# Decoupling the two spins with squares of Cholesky vectors: the π electrons of the singlet B1=N[C]1

The singlet CBN (SMILES B1=N[C]1). Bond lengths in Å: B–N 1.40; N–C 1.29; B–C 1.51. We keep 2 electrons in 3 localized RHF/6-31G* orbitals, and freeze the other 16. Filled in the mean field: 1 = π(B–N–C). Empty: 2 = π*(N–C), 3 = π*(B–N). The exchange integrals (pq|pq) listed below are rounded up, to keep the repulsion positive.

H = Σ h_pq E_pq + ½ Σ (pq|rs) (E_pq E_rs − δ_qr E_ps), where E_pq = a†_p↑ a_q↑ + a†_p↓ a_q↓. It is defined by these rounded integrals, in units of 10 millihartree, with h_pq = h_qp and (pq|rs) = (qp|rs) = (rs|pq). Any others are zero.
h11 = −105, h22 = −65, h33 = −50, h12 = −5, h13 = 6, h23 = 4
(11|11) = 49, (11|22) = 47, (11|33) = 37, (22|22) = 53, (22|33) = 33, (33|33) = 46
(12|12) = 13, (13|13) = 7, (23|23) = 4
(11|12) = 5, (11|13) = −6, (11|23) = −3, (22|12) = −3, (22|13) = −7, (33|12) = 3, (33|13) = 4
(12|13) = −2, (12|23) = −6, (13|23) = 2

Proved bounds are rounded outwards, and the gaps between them come from the printed numbers. Means, estimates and other approximate numbers below are rounded one at a time, so a list of them can miss its exact total in the last digit, and one that shows as zero may just be small. The bounds and gains that are used to compare choices come from unrounded coefficients, so a proof with rounded ones can differ from them. Choices that are combined are tuned again together, so their gains do not simply add.

The aim is to bound the lowest energy E of 2 electrons from below. Every level has a state with one electron of each spin. One spin then has 3 states, against 9 for both together. So the plan is to pay for the repulsion between opposite spins with squares, and to solve what is left for each spin exactly.

## A trial state

H is small enough to diagonalize numerically, so we use the ground state and its energy to choose a short trial state, allowing up to seven configurations and 26 determinants in all. For an upper bound, mix these configurations, where |0↑↓⟩ means a†_2↑ a†_3↓ acting on the vacuum, and so on:
φ1 = |200⟩
φ2 = |020⟩
φ3 = |002⟩
φ4 = |0↑↓⟩ − |0↓↑⟩
The determinant |200⟩ has the energy −2·105 + 49 = −161. By the Slater–Condon rules, the lower triangle of ⟨φi|H + 161|φj⟩ is
φ1: 0
φ2: 13, 84
φ3: 7, 4, 107
φ4: −4, 8, 8, 166
Take ψ = 50 φ1 − 8 φ2 − 3 φ3 + 2 φ4. Then ⟨ψ|H + 161|ψ⟩ = −6457 and ⟨ψ|ψ⟩ = 2581, so E ≤ −161 − 6457/2581 ≤ −163.50.

## The repulsion between the spins

For one spin, let δn1 be the occupation of orbital 1 less its value in φ1, let T12 = a†_1 a_2 + a†_2 a_1, and so on, and let X_pq be δn_p for p = q and T_pq for p < q. Then
H = −49 + H↑ + H↓ + C, with C = Σ (pq|rs) X_pq↑ X_rs↓.
Here H↑ has all the terms that act only on up electrons, along with the mean field of the down electrons in φ1, and likewise H↓. Eliminate δn3, since the δn add up to zero, and factorize C by Cholesky's method, each time taking the largest remaining diagonal element among the T that excite φ1. With the vectors rounded, and their weights lowered to keep the rest positive,
C = 12.9 L1↑ L1↓ + 6.6 L2↑ L2↓ + C′
L1 = T12 + 0.15 δn1 − 0.46 δn2 − 0.15 T13 − 0.46 T23
L2 = T13 − 1.45 δn1 − 1.77 δn2 − 0.01 T12 + 0.17 T23
Exact elimination shows that the matrix of C′ is positive too, so C′ is a sum of more such terms.

## The plain squares

The square (L↑ + L↓)² shows that L↑ L↓ ≥ −½ L↑² − ½ L↓². Using this for every term cancels the repulsion within each spin too, and leaves each spin the one-electron operator
F = −66 − 41.5 δn1 − 6 δn2 − 4.5 δn3 + 3 T12 − 2 T13 − T23
Its lowest eigenvalue, rounded down and checked in exact arithmetic, gives Onsager's bound, E ≥ −49 − 2·66.35 = −181.7, which is about 18.20 below the upper bound. In φ1, each T_ia from a filled to an empty orbital has ⟨T_ia²⟩ = 1, so these squares have the mean Σ (ia|ia) = 13 + 7 = 20.

## Squares that nearly vanish

Let A be the anti-Hermitian partner of L, with a†_i a_a − a†_a a_i in place of each such T_ia, and no other terms. Then L + A annihilates φ1. For any w > 0 and any y,
w |L↑ + y A↑ + L↓/4w|² = ½ L↑ L↓ + w |L↑ + y A↑|² + L↓²/16w,
where |B|² = B†B, and the same square with the spins exchanged pays for the other half. The plain square has w = ¼ and y = 0. With y near 1, a larger w lowers φ1 less, but lowers the state that L excites more. Suppose that L has the weight K, and that the state excited by its first T lies Δ above φ1 in F. If nothing else mattered, the best values would be w = √(Δ² + K²)/4K and y = Δ/√(Δ² + K²), and would raise the bound by K + Δ − √(Δ² + K²).

That estimate takes each vector alone, and ignores all other states and terms. The last column is what each really adds to those above it, with every w and y tuned (computed, not proved).

| vector | K | Δ | estimated w | estimated gain | computed gain |
| --- | --- | --- | --- | --- | --- |
| L1 | 12.9 | 35.5 | 0.7 | 10.63 | 9.90 |
| L2 | 6.6 | 37 | 1.4 | 6.02 | 6.16 |

Treat L1 and L2, and keep the plain squares for the rest. Each spin is then left with the matrix F − Σ K (w |L + y A|² + L²/16w − ½ L²). Rounding can spoil the best w and y, so for a proof we tune them three times, with different safety margins, and keep the best rounded set.
Tuning gives (w, y) = (0.53, 0.97) for L1 and (w, y) = (0.89, 1.03) for L2. With one spin's occupations written in a row, the diagonal elements of its matrix are then about
100: −58.1, 010: −53.6, 001: −57.8
Its lowest eigenvector has a weight of about 0.94 on the mean field, and its lowest eigenvalue is at least −58.35. So E ≥ −49 − 2·58.35 = −165.7.

The lower bound is at most 2.20 below the upper bound. Evaluating each nonnegative part in ψ shows where that slack lies.

| part | slack |
| --- | --- |
| the squares for L1 | 0.58 |
| the squares for L2 | 0.58 |
| the plain squares for the rest of C | 0.40 |
| each spin's matrix, above its lowest eigenvalue | 0.63 |
| rounding of the total and of the rows above | 0.01 |

## Recentring

Each spin can now move away from the mean field without paying for the repulsion between the two spins' displacements. To make it pay, measure each X from a new centre x. Then
C = Σ (pq|rs) [(X↑ − x)_pq (X↓ − x)_rs + x_pq (X↑ + X↓ − x)_rs].
Treat the first term as before, with the same A, and give each spin its own linear term and half of the constant. The best centres are the means of the X in the lowest state, or mixture of states, that results.

In the present eigenvector, the largest means are about −0.06 for δn1, −0.29 for T12 and −0.37 for T13. A numerical search leads to the centres −0.05 for δn1, 0.03 for δn2, 0.02 for δn3, −0.03 for T12 and −0.04 for T23.
Tuning gives (w, y) = (0.64, 0.9) for L1 and (w, y) = (0.91, 0.93) for L2. With one spin's occupations written in a row, the diagonal elements of its matrix are then about
100: −58.0, 010: −56.6, 001: −55.8
Its lowest eigenvector has a weight of about 0.97 on the mean field, and its lowest eigenvalue is at least −57.99. So E ≥ −49 − 2·57.99 = −164.98.

The lower bound is at most 1.48 below the upper bound. Evaluating each nonnegative part in ψ shows where that slack lies.

| part | slack |
| --- | --- |
| the squares for L1 | 0.43 |
| the squares for L2 | 0.60 |
| the plain squares for the rest of C | 0.40 |
| each spin's matrix, above its lowest eigenvalue | 0.05 |

## Result

So −164.98 ≤ E ≤ −163.50 is proved for this Hamiltonian. The window is 1.48 wide (about 15 millihartree), against the 2.5 by which the upper bound lies below the mean-field determinant. Diagonalizing in floating point gives E ≈ −163.55, which isn't part of the proof.

# The same method for 6 electrons in 5 orbitals of the molecule CH₃FO₂ (SMILES OCOF)

The molecule CH₃FO₂ (SMILES OCOF, with its heavy atoms numbered from the left). Bond lengths in Å: O1–C 1.38; C–H6 1.10. We keep 6 electrons in 5 localized RHF/6-31G* orbitals, and freeze the other 28. Filled in the mean field: 1 = σ(O1–C), 2 = σ(C–H6), 3 = p(O1). Empty: 4 = σ*(O1–C), 5 = σ*(C–H6). The exchange integrals (pq|pq) listed below are rounded up, to keep the repulsion positive.

H = Σ h_pq E_pq + ½ Σ (pq|rs) (E_pq E_rs − δ_qr E_ps), where E_pq = a†_p↑ a_q↑ + a†_p↓ a_q↓. It is defined by these rounded integrals, in units of 5 millihartree, with h_pq = h_qp and (pq|rs) = (qp|rs) = (rs|pq). Any others are zero.
h11 = −772, h22 = −563, h33 = −620, h44 = −520, h55 = −383, h12 = −29, h13 = −3, h14 = −47, h15 = −6, h23 = −2, h24 = 25, h25 = −53, h34 = 1, h35 = 1, h45 = 11
(11|11) = 168, (11|22) = 80, (11|33) = 128, (11|44) = 141, (11|55) = 81, (22|22) = 141, (22|33) = 58, (22|44) = 88, (22|55) = 128, (33|33) = 151, (33|44) = 110, (33|55) = 58, (44|44) = 133, (44|55) = 89, (55|55) = 127
(12|12) = 3, (13|13) = 12, (14|14) = 36, (15|15) = 3, (24|24) = 5, (25|25) = 32, (34|34) = 6, (35|35) = 1, (45|45) = 5
(11|12) = 3, (11|13) = 1, (11|14) = 18, (11|24) = −7, (11|25) = 18, (11|45) = −3, (22|12) = 3, (22|14) = −16, (22|15) = 5, (22|24) = −1, (22|25) = 2, (22|35) = 1, (22|45) = −4, (33|12) = 1, (33|14) = 33, (33|15) = −1, (33|24) = −5, (33|25) = 9, (33|35) = −1, (33|45) = −3, (44|12) = 2, (44|13) = 1, (44|14) = 5, (44|24) = −5, (44|25) = 22, (44|45) = −1, (55|12) = 2, (55|14) = −17, (55|15) = 3, (55|25) = −2, (55|35) = 1, (55|45) = −2
(12|14) = −2, (12|15) = 2, (12|24) = −3, (12|25) = 2, (12|45) = −3, (13|34) = 6, (14|15) = −1, (14|24) = −1, (14|25) = −7, (14|45) = −1, (15|24) = −2, (15|25) = −1, (15|45) = −3, (24|25) = −2, (24|45) = 4, (25|45) = 2

The aim is to bound the lowest energy E of 6 electrons from below. Every level has a state with three electrons of each spin. One spin then has 10 states, against 100 for both together.

## A trial state

H is small enough to diagonalize numerically, so we use the ground state and its energy to choose a short trial state, allowing up to seven configurations and 26 determinants in all. For an upper bound, mix these configurations, where |↑22↓0⟩ means a†_1↑ a†_2↑ a†_2↓ a†_3↑ a†_3↓ a†_4↓ acting on the vacuum, and so on:
φ1 = |22200⟩
φ2 = |02220⟩
φ3 = |20202⟩
φ4 = |↑↑2↓↓⟩ + |↑↓2↑↓⟩ − 2|↑↓2↓↑⟩ − 2|↓↑2↑↓⟩ + |↓↑2↓↑⟩ + |↓↓2↑↑⟩
φ5 = |22020⟩
φ6 = |↑22↓0⟩ − |↓22↑0⟩
φ7 = |00222⟩
The determinant |22200⟩ has the energy −2·772 − 2·563 − 2·620 + 168 + 141 + 151 + 4·80 + 4·128 + 4·58 − 2·3 − 2·12 = −2416. By the Slater–Condon rules, the lower triangle of ⟨φi|H + 2416|φj⟩ is
φ1: 0
φ2: 36, 437
φ3: 32, 0, 348
φ4: 42, 24, 24, 4980
φ5: 6, 12, 0, 0, 296
φ6: 4, −22, 0, −30, −12, 490
φ7: 0, 32, 36, 42, 0, 0, 785
Take ψ = 500 φ1 − 41 φ2 − 45 φ3 − 4 φ4 − 9 φ5 − 6 φ6 + 4 φ7. Then ⟨ψ|H + 2416|ψ⟩ = −1601839 and ⟨ψ|ψ⟩ = 254067, so E ≤ −2416 − 1601839/254067 ≤ −2422.30.

## The repulsion between the spins

For one spin, let δn1 be the occupation of orbital 1 less its value in φ1, let T12 = a†_1 a_2 + a†_2 a_1, and so on, and let X_pq be δn_p for p = q and T_pq for p < q. Then
H = −992 + H↑ + H↓ + C, with C = Σ (pq|rs) X_pq↑ X_rs↓.
Eliminate δn5, since the δn add up to zero, and factorize C by Cholesky's method, each time taking the largest remaining diagonal element among the T that excite φ1. With the vectors rounded, and their weights lowered to keep the rest positive,
C = 35.7 L1↑ L1↓ + 30.5 L2↑ L2↓ + 5.9 L3↑ L3↓ + 4.7 L4↑ L4↓ + 1.9 L5↑ L5↓ + 0.9 L6↑ L6↓ + C′
L1 = T14 + 0.97 δn1 + 0.03 δn2 + 1.39 δn3 + 0.61 δn4 − 0.06 T12 − 0.03 T15 − 0.03 T24 − 0.19 T25 − 0.03 T45
L2 = T25 + 0.87 δn1 + 0.14 δn2 + 0.67 δn3 + 0.92 δn4 + 0.05 T12 − 0.01 T14 − 0.04 T15 − 0.07 T24 + 0.06 T45
L3 = T34 + T13
L4 = T24 − 0.85 δn1 − 0.14 δn2 − 0.43 δn3 − 0.49 δn4 − 0.61 T12 + 0.01 T14 − 0.44 T15 − 0.01 T25 + 0.85 T45
L5 = T15 − 1.32 δn1 + 0.95 δn2 − 1.29 δn3 − 1.11 δn4 + 0.37 T12 + 0.04 T14 − 0.02 T24 − 0.6 T45
L6 = T35 − δn1 − 2 δn3 − δn4
Exact elimination shows that the matrix of C′ is positive too, so C′ is a sum of more such terms.

## The plain squares

The square (L↑ + L↓)² shows that L↑ L↓ ≥ −½ L↑² − ½ L↓². Using this for every term cancels the repulsion within each spin too, and leaves each spin the one-electron operator
F = −753.5 − 131 δn1 − 95.5 δn2 − 31 δn3 + 65.5 δn4 + 67 δn5 − 17 T12 − 1.5 T13 + 11.5 T14 − 2 T23 + 2 T24 + 2 T25 + T34 + T35 − 6 T45
Its lowest eigenvalue, rounded down and checked in exact arithmetic, gives Onsager's bound, E ≥ −992 − 2·754.23 = −2500.46, which is about 78.16 below the upper bound. In φ1, each T_ia from a filled to an empty orbital has ⟨T_ia²⟩ = 1, so these squares have the mean Σ (ia|ia) = 36 + 3 + 5 + 32 + 6 + 1 = 83.

## Squares that nearly vanish

The last column is what each really adds to those above it, with every w and y tuned (computed, not proved).

| vector | K | Δ | estimated w | estimated gain | computed gain |
| --- | --- | --- | --- | --- | --- |
| L1 | 35.7 | 196.5 | 1.4 | 32.48 | 32.04 |
| L2 | 30.5 | 162.5 | 1.4 | 27.66 | 26.52 |
| L3 | 5.9 | 96.5 | 4.1 | 5.72 | 6.08 |
| L4 | 4.7 | 161 | 8.6 | 4.63 | 4.62 |
| L5 | 1.9 | 198 | 26.1 | 1.89 | 1.82 |
| L6 | 0.9 | 98 | 27.2 | 0.90 | 0.40 |

Treat L1, L2, L3, L4, L5 and L6, and keep the plain squares for the rest.
Tuning gives (w, y) = (0.8, 0.96) for L1, (w, y) = (1.13, 0.99) for L2, (w, y) = (1.55, 1.02) for L3, (w, y) = (1.05, 1.02) for L4, (w, y) = (1.35, 1.07) for L5 and (w, y) = (0.73, 0.75) for L6. With one spin's occupations written in a row, the lowest diagonal elements of its matrix are then about
11100: −717.9, 11010: −695.3, 01110: −650.1, 11001: −689.1, 10101: −705.8, 10011: −694.1, 01011: −661.4, 00111: −658.5
Its lowest eigenvector has a weight of about 0.97 on the mean field, and its lowest eigenvalue is at least −718.49. So E ≥ −992 − 2·718.49 = −2428.98.

The lower bound is at most 6.68 below the upper bound.

| part | slack |
| --- | --- |
| the squares for L1 | 1.41 |
| the squares for L2 | 0.28 |
| the squares for L3 | 0.45 |
| the squares for L4 | 0.73 |
| the squares for L5 | 0.28 |
| the squares for L6 | 0.23 |
| the plain squares for the rest of C | 1.30 |
| each spin's matrix, above its lowest eigenvalue | 1.98 |
| rounding of the total and of the rows above | 0.02 |

We also tried measuring each X in the squares from a new centre, found by a numerical search. A proof with the new centres raises the bound by only about 0.78, so keep the simpler one.

## Result

So −2428.98 ≤ E ≤ −2422.30 is proved for this Hamiltonian. The window is 6.68 wide (about 33 millihartree), against the 6.3 by which the upper bound lies below the mean-field determinant. Diagonalizing in floating point gives E ≈ −2422.57, which isn't part of the proof.

# The same method for one C–S σ bond and four lone pairs of methanesulfenic acid

Methanesulfenic acid (CH₄OS, SMILES CSO). Bond lengths in Å: C–S 1.82. We keep 10 electrons in 6 localized RHF/cc-pVDZ orbitals, and freeze the other 24. Filled in the mean field: 1 = sp(O), 2 = σ(C–S), 3 = sp(S), 4 = p(O), 5 = p(S). Empty: 6 = σ*(C–S). The exchange integrals (pq|pq) listed below are rounded up, to keep the repulsion positive.

H = Σ h_pq E_pq + ½ Σ (pq|rs) (E_pq E_rs − δ_qr E_ps), where E_pq = a†_p↑ a_q↑ + a†_p↓ a_q↓. It is defined by these rounded integrals, in units of 5 millihartree, with h_pq = h_qp and (pq|rs) = (qp|rs) = (rs|pq). Any others are zero.
h11 = −900, h22 = −758, h33 = −770, h44 = −836, h55 = −708, h66 = −600, h12 = −1, h13 = 5, h14 = −2, h15 = 11, h16 = −4, h23 = −46, h24 = −17, h25 = 2, h26 = 79, h34 = 7, h35 = 3, h36 = 17, h45 = −2, h46 = −19, h56 = −1
(11|11) = 179, (11|22) = 48, (11|33) = 49, (11|44) = 141, (11|55) = 52, (11|66) = 50, (22|22) = 124, (22|33) = 73, (22|44) = 52, (22|55) = 79, (22|66) = 105, (33|33) = 116, (33|44) = 52, (33|55) = 94, (33|66) = 74, (44|44) = 149, (44|55) = 55, (44|66) = 53, (55|55) = 96, (55|66) = 74, (66|66) = 99
(12|12) = 1, (13|13) = 1, (14|14) = 19, (15|15) = 1, (16|16) = 1, (23|23) = 4, (24|24) = 1, (25|25) = 6, (26|26) = 26, (34|34) = 1, (35|35) = 19, (36|36) = 9, (46|46) = 3, (56|56) = 5
(11|12) = 1, (11|15) = 1, (11|16) = −1, (11|24) = 1, (11|25) = −1, (11|26) = −6, (11|35) = −2, (11|46) = 12, (22|12) = −1, (22|14) = 2, (22|16) = 1, (22|23) = 8, (22|24) = −2, (22|26) = 5, (22|36) = −13, (22|46) = −5, (33|13) = −1, (33|14) = −1, (33|15) = 1, (33|23) = −1, (33|24) = 1, (33|26) = −18, (33|34) = 1, (33|36) = 6, (33|46) = −2, (44|12) = 1, (44|13) = −1, (44|24) = 2, (44|26) = −7, (44|34) = −1, (44|36) = 1, (44|46) = 12, (55|12) = −1, (55|13) = −1, (55|16) = 1, (55|23) = 4, (55|24) = 1, (55|26) = −16, (55|36) = −3, (55|46) = −2, (66|12) = −1, (66|13) = −1, (66|14) = 1, (66|16) = 1, (66|23) = 4, (66|24) = −2, (66|26) = 8, (66|36) = −8, (66|46) = −4
(13|35) = 1, (14|16) = 3, (14|26) = 1, (14|36) = −1, (14|46) = 1, (15|35) = −1, (23|26) = −3, (23|36) = −5, (24|26) = −2, (24|36) = 1, (25|35) = 5, (25|56) = −4, (26|36) = −2, (26|46) = −2, (35|56) = −4

The aim is to bound the lowest energy E of 10 electrons from below. Every level has a state with five electrons of each spin. One spin then has 6 states, against 36 for both together.

## A trial state

H is small enough to diagonalize numerically, so we use the ground state and its energy to choose a short trial state, allowing up to seven configurations and 26 determinants in all. For an upper bound, mix these configurations, where |2↑↓222⟩ means a†_1↑ a†_1↓ a†_2↑ a†_3↓ a†_4↑ a†_4↓ a†_5↑ a†_5↓ a†_6↑ a†_6↓ acting on the vacuum, and so on:
φ1 = |222220⟩
φ2 = |202222⟩
φ3 = |220222⟩
φ4 = |2↑↓222⟩ − |2↓↑222⟩
φ5 = |222202⟩
φ6 = |2↑2↓22⟩ − |2↓2↑22⟩
φ7 = |222↑2↓⟩ − |222↓2↑⟩
The determinant |222220⟩ has the energy −2·900 − 2·758 − 2·770 − 2·836 − 2·708 + 179 + 124 + 116 + 149 + 96 + 4·48 + 4·49 + 4·141 + 4·52 + 4·73 + 4·52 + 4·79 + 4·52 + 4·94 + 4·55 − 2·1 − 2·1 − 2·19 − 2·1 − 2·4 − 2·1 − 2·6 − 2·1 − 2·19 = −4606. By the Slater–Condon rules, the lower triangle of ⟨φi|H + 4606|φj⟩ is
φ1: 0
φ2: 26, 275
φ3: 9, 4, 359
φ4: 4, −68, −50, 548
φ5: 5, 6, 19, −10, 201
φ6: 4, −22, 0, −14, 0, 502
φ7: −4, 4, 0, 2, 0, −28, 258
Take ψ = 100 φ1 − 10 φ2 − 3 φ3 − 2 φ4 − 2 φ5 − φ6 + 2 φ7. Then ⟨ψ|H + 4606|ψ⟩ = −31391 and ⟨ψ|ψ⟩ = 10131, so E ≤ −4606 − 31391/10131 ≤ −4609.09.

## The repulsion between the spins

For one spin, let δn1 be the occupation of orbital 1 less its value in φ1, let T12 = a†_1 a_2 + a†_2 a_1, and so on, and let X_pq be δn_p for p = q and T_pq for p < q. Then
H = −2054 + H↑ + H↓ + C, with C = Σ (pq|rs) X_pq↑ X_rs↓.
Eliminate δn6, since the δn add up to zero, and factorize C by Cholesky's method, each time taking the largest remaining diagonal element among the T that excite φ1. With the vectors rounded, and their weights lowered to keep the rest positive,
C = 25.7 L1↑ L1↓ + 8.7 L2↑ L2↓ + 4.9 L3↑ L3↓ + 2.8 L4↑ L4↓ + 0.9 L5↑ L5↓ + C′
L1 = T26 − 0.54 δn1 − 0.12 δn2 − δn3 − 0.58 δn4 − 0.92 δn5 + 0.04 T14 − 0.12 T23 − 0.08 T24 − 0.08 T36 − 0.08 T46
L2 = T36 + 0.78 δn1 − 0.59 δn2 + 1.35 δn3 + 0.88 δn4 + 0.35 δn5 − 0.1 T14 − 0.59 T23 + 0.09 T24 + 0.01 T26 − 0.02 T46
L3 = T56 − 0.8 T25 − 0.8 T35
L4 = T46 + 5.31 δn1 − 0.48 δn2 + 0.06 δn3 + 5.28 δn4 + 0.06 δn5 + 0.38 T14 − 0.12 T23 − 0.05 T24 + 0.02 T26
L5 = T16 − 2 δn1 − δn3 − δn4 + 3 T14
Exact elimination shows that the matrix of C′ is positive too, so C′ is a sum of more such terms.

## The plain squares

The square (L↑ + L↓)² shows that L↑ L↓ ≥ −½ L↑² − ½ L↓². Using this for every term cancels the repulsion within each spin too, and leaves each spin the one-electron operator
F = −1298 − 63 δn1 − 87 δn2 − 77 δn3 − 24.5 δn4 − 19.5 δn5 + 40.5 δn6 − T12 + 14 T15 − 2.5 T16 − 29 T23 − 10 T24 − 7 T26 + 7 T34 − T35 + 3.5 T36 − 2 T45 + 6.5 T46 − T56
Its lowest eigenvalue, rounded down and checked in exact arithmetic, gives Onsager's bound, E ≥ −2054 − 2·1299.57 = −4653.14, which is about 44.05 below the upper bound. In φ1, each T_ia from a filled to an empty orbital has ⟨T_ia²⟩ = 1, so these squares have the mean Σ (ia|ia) = 1 + 26 + 9 + 3 + 5 = 44.

## Squares that nearly vanish

The last column is what each really adds to those above it, with every w and y tuned (computed, not proved).

| vector | K | Δ | estimated w | estimated gain | computed gain |
| --- | --- | --- | --- | --- | --- |
| L1 | 25.7 | 127.5 | 1.3 | 23.14 | 18.28 |
| L2 | 8.7 | 117.5 | 3.4 | 8.38 | 9.67 |
| L3 | 4.9 | 60 | 3.1 | 4.70 | 4.06 |
| L4 | 2.8 | 65 | 5.8 | 2.74 | 5.49 |
| L5 | 0.9 | 103.5 | 28.8 | 0.90 | 1.01 |

Treat L1, L2, L3, L4 and L5, and keep the plain squares for the rest.
Tuning gives (w, y) = (0.74, 0.96) for L1, (w, y) = (0.93, 1.11) for L2, (w, y) = (0.9, 0.99) for L3, (w, y) = (0.5, 1.15) for L4 and (w, y) = (0.74, 1.22) for L5. With one spin's occupations written in a row, the diagonal elements of its matrix are then about
111110: −1280.1, 111101: −1263.9, 111011: −1257.9, 110111: −1232.8, 101111: −1237.8, 011111: −1216.2
Its lowest eigenvector has a weight of about 0.99 on the mean field, and its lowest eigenvalue is at least −1280.35. So E ≥ −2054 − 2·1280.35 = −4614.7.

The lower bound is at most 5.61 below the upper bound.

| part | slack |
| --- | --- |
| the squares for L1 | 0.81 |
| the squares for L2 | 1.20 |
| the squares for L3 | 0.55 |
| the squares for L4 | 0.77 |
| the squares for L5 | 0.24 |
| the plain squares for the rest of C | 0.95 |
| each spin's matrix, above its lowest eigenvalue | 1.08 |
| rounding of the total and of the rows above | 0.01 |

## Recentring

Each spin can now move away from the mean field without paying for the repulsion between the two spins' displacements. To make it pay, measure each X from a new centre x.

In the present eigenvector, the largest means are about 0.10 for T16, 0.08 for T46 and 0.19 for T56. A numerical search leads to the centres −0.02 for δn2, −0.01 for δn3, −0.01 for δn4, −0.01 for δn5, 0.05 for δn6, 0.06 for T16, 0.02 for T23, 0.03 for T24, −0.02 for T25, 0.01 for T26, −0.02 for T34, 0.01 for T35 and 0.06 for T56.
Tuning gives (w, y) = (0.81, 0.96) for L1, (w, y) = (0.9, 0.97) for L2, (w, y) = (1.36, 0.98) for L3, (w, y) = (0.48, 0.95) for L4 and (w, y) = (0.73, 1.05) for L5. With one spin's occupations written in a row, the diagonal elements of its matrix are then about
111110: −1279.8, 111101: −1273.3, 111011: −1251.2, 110111: −1225.7, 101111: −1245.8, 011111: −1210.2
Its lowest eigenvector has a weight of about 1.00 on the mean field, and its lowest eigenvalue is at least −1279.84. So E ≥ −2054 − 2·1279.84 = −4613.68.

The lower bound is at most 4.59 below the upper bound.

| part | slack |
| --- | --- |
| the squares for L1 | 0.67 |
| the squares for L2 | 1.06 |
| the squares for L3 | 0.44 |
| the squares for L4 | 0.66 |
| the squares for L5 | 0.17 |
| the plain squares for the rest of C | 0.98 |
| each spin's matrix, above its lowest eigenvalue | 0.61 |

## Result

So −4613.68 ≤ E ≤ −4609.09 is proved for this Hamiltonian. The window is 4.59 wide (about 23 millihartree), against the 3.09 by which the upper bound lies below the mean-field determinant. Diagonalizing in floating point gives E ≈ −4609.23, which isn't part of the proof.